A ground-state bootstrap for a spin-½ chain with XIZ, ZIX, XYY, YYX and X terms

Each site n ∈ ℤ has a spin ½, with Pauli matrices Xₙ, Yₙ, Zₙ, and

H = Σₙ [XₙZₙ₊₂ + ZₙXₙ₊₂ − 0.25 (XₙYₙ₊₁Yₙ₊₂ + YₙYₙ₊₁Xₙ₊₂) − 0.5 Xₙ].

Without a trial state, bound ⟨ZₙXₙ₊₂⟩ and the energy per site, e, in every translation-invariant ground state.

Bounds are rounded outwards (lower ones down, upper ones up). Widths and percentages come from the printed bounds.

A ground state is stationary and no local operator A can lower its energy, so ⟨[H, A]⟩ = 0 and ⟨A†[H, A]⟩ ≥ 0. Here

[H, Xₙ] = 2i(Xₙ₋₂Yₙ + YₙXₙ₊₂ + 0.25Xₙ₋₂Yₙ₋₁Zₙ + 0.25Xₙ₋₁ZₙYₙ₊₁ + 0.25Yₙ₋₁ZₙXₙ₊₁ + 0.25ZₙYₙ₊₁Xₙ₊₂),
[H, Yₙ] = 2i(−0.5Zₙ − Xₙ₋₂Xₙ + Zₙ₋₂Zₙ − XₙXₙ₊₂ + ZₙZₙ₊₂ − 0.25Yₙ₋₂Yₙ₋₁Zₙ − 0.25ZₙYₙ₊₁Yₙ₊₂),
[H, Zₙ] = 2i(0.5Yₙ − Zₙ₋₂Yₙ − YₙZₙ₊₂ − 0.25Xₙ₋₂Yₙ₋₁Xₙ + 0.25Yₙ₋₂Yₙ₋₁Yₙ − 0.25Xₙ₋₁XₙYₙ₊₁ − 0.25Yₙ₋₁XₙXₙ₊₁ − 0.25XₙYₙ₊₁Xₙ₊₂ + 0.25YₙYₙ₊₁Yₙ₊₂).

A semidefinite program over locally translation-invariant density matrices on four spins gives only ⟨ZₙXₙ₊₂⟩ ≥ −1. Each line adds one equation, or the real part of one inequality, rescaled and with its strings translated to the origin. It was picked for its gain and brevity, from up to 12 violated ones tried at that step. Its value at the previous optimum and the program's new bound follow. Any last steps that gained almost nothing are left out.
- A = X₁Y₂: ⟨X₁Z₂ − Z₁X₃ + 4X₁X₂X₃ − 4Y₁Y₂X₃ − 4Z₁X₂Z₃ + 4X₁X₂X₄ − 4X₁Z₂Z₄ − 4X₁Y₃Y₄ − X₁Y₂Z₃Y₄ + X₁Z₂Y₃Y₄⟩ = 0 (was 1.00), and still ⟨ZₙXₙ₊₂⟩ ≥ −1.
- A = Z₁Y₂: ⟨X₁X₂ − 2Y₁Y₂ + 2Z₁Z₂ + X₁X₃ − Y₁Y₃ + 4X₁Z₂X₃ + 4Y₁Y₂Z₃ − 4Z₁Z₂Z₃ + 4Z₁X₂X₄ − 4Z₁Z₂Z₄ + 4Z₁Y₃Y₄ + X₁Y₂X₃Y₄ − Y₁Y₂Y₃Y₄ + Z₁Z₂Y₃Y₄⟩ = 0 (was 1.00), and now ⟨ZₙXₙ₊₂⟩ ≥ −0.998.

Starting afresh from ⟨ZₙXₙ₊₂⟩ ≤ 1:
- A = Y₁Y₂: ⟨2X₁ − 8X₁Z₃ − 8Z₁X₃ + X₁Y₂Y₃ + Y₁Y₂X₃⟩ ≥ 0 (was −8.00), and still ⟨ZₙXₙ₊₂⟩ ≤ 1.
- A = Y₁ + iZ₁: ⟨X₁ + 4Z₁ − Y₁Y₂ − 3X₁Z₃ − 3Z₁X₃ + X₁Y₂Y₃ + Y₁Y₂X₃⟩ ≥ 1 (was 0.00), and now ⟨ZₙXₙ₊₂⟩ ≤ 0.788.
- A = X₁Y₂: ⟨X₁Z₂ − Z₁X₃ + 4X₁X₂X₃ − 4Y₁Y₂X₃ − 4Z₁X₂Z₃ + 4X₁X₂X₄ − 4X₁Z₂Z₄ − 4X₁Y₃Y₄ − X₁Y₂Z₃Y₄ + X₁Z₂Y₃Y₄⟩ = 0 (was −1.33), and now ⟨ZₙXₙ₊₂⟩ ≤ 0.751.
- A = Y₁: ⟨2Z₁ + 8X₁X₃ − 8Z₁Z₃ + Y₁Y₂Z₃ + Z₁Y₂Y₃⟩ = 0 (was −1.33), and now ⟨ZₙXₙ₊₂⟩ ≤ 0.737.

Starting afresh from e ≤ 2.082:
- A = X₁Y₂ + 3iY₁Y₂: ⟨86X₁ − 12Z₁X₂ − 156X₁Z₃ − 156Z₁X₃ + 21X₁Y₂Y₃ + 24X₁Z₂Z₃ + 19Y₁Y₂X₃ + 24Z₁Z₂X₃ + 24Z₁X₂Z₄ + 24Z₁Z₂X₄ − 6Z₁X₂Y₃Y₄⟩ ≥ 0 (was −346.41), and now e ≤ 0.602.
- A = Y₂ + 3Z₁Y₂: ⟨38X₁ + 12Z₁X₂ − 116X₁Z₃ − 116Z₁X₃ + 37X₁Y₂Y₃ − 24X₁Z₂Z₃ + 19Y₁Y₂X₃ − 24Z₁Z₂X₃ − 24Z₁X₂Z₄ − 24Z₁Z₂X₄ + 6Z₁X₂Y₃Y₄⟩ ≥ 0 (was −136.60), and now e ≤ 0.108.
- A = X₁ − 3Z₁: ⟨18X₁ + 6Z₁ − 24X₁X₃ − 40X₁Z₃ − 40Z₁X₃ − 24Z₁Z₃ + 29X₁Y₂Y₃ + 29Y₁Y₂X₃ + 3Y₁Y₂Z₃ + 3Z₁Y₂Y₃⟩ ≥ 0 (was −40.62), and now e ≤ 0.074.

The state may be averaged over complex conjugation and over the Pauli strings that commute with H, which settles many equations. With the remaining ones that fit the window (for single strings A within it), and the inequalities of all A on k adjacent spins, the bounds are as follows. Widths are those of e, relative to the estimate |e| ≈ 1.57063 from the trial state below.

spins | k | equations | ⟨ZₙXₙ₊₂⟩ | e | width / |e| | time
3 | 1 | 1 | −1 to 0.861 | −2.116 to 0.001 | 135% | 0.07 s
4 | 2 | 5 | −0.997 to 0.617 | −2.082 to 0.001 | 133% | 0.08 s
5 | 3 | 22 | −0.682 to −0.240 | −1.6200 to −0.640 | 62% | 2 s
6 | 3 | 92 | −0.674 to −0.269 | −1.608 to −0.657 | 61% | 28 s

A matrix-product state of bond dimension 32 has ⟨ZₙXₙ₊₂⟩ = −0.6053 and proves e ≤ −1.57063. On five spins:

conditions | ⟨ZₙXₙ₊₂⟩
equations only | −0.703 to 0.703
equations, k = 1 | −0.703 to 0.587
equations, k = 2 | −0.703 to 0.517
equations, k = 3 | −0.682 to −0.240
e ≤ −1.57063 only | −0.690 to −0.570
equations, k = 3, e ≤ −1.57063 | −0.665 to −0.592

The interval from commutators, of width 0.442, is 3.7 times wider than the one from the trial energy, of width 0.120. On five spins positivity alone gives e ≥ −1.6203, and commutators raise that to −1.6200, closing about 0.6% of its gap to −1.57063. Without a trial state, the best bounds are −0.674 ≤ ⟨ZₙXₙ₊₂⟩ ≤ −0.269 and −1.608 ≤ e ≤ −0.657. They come from the first table's row for six spins. The programs' certificates are not printed.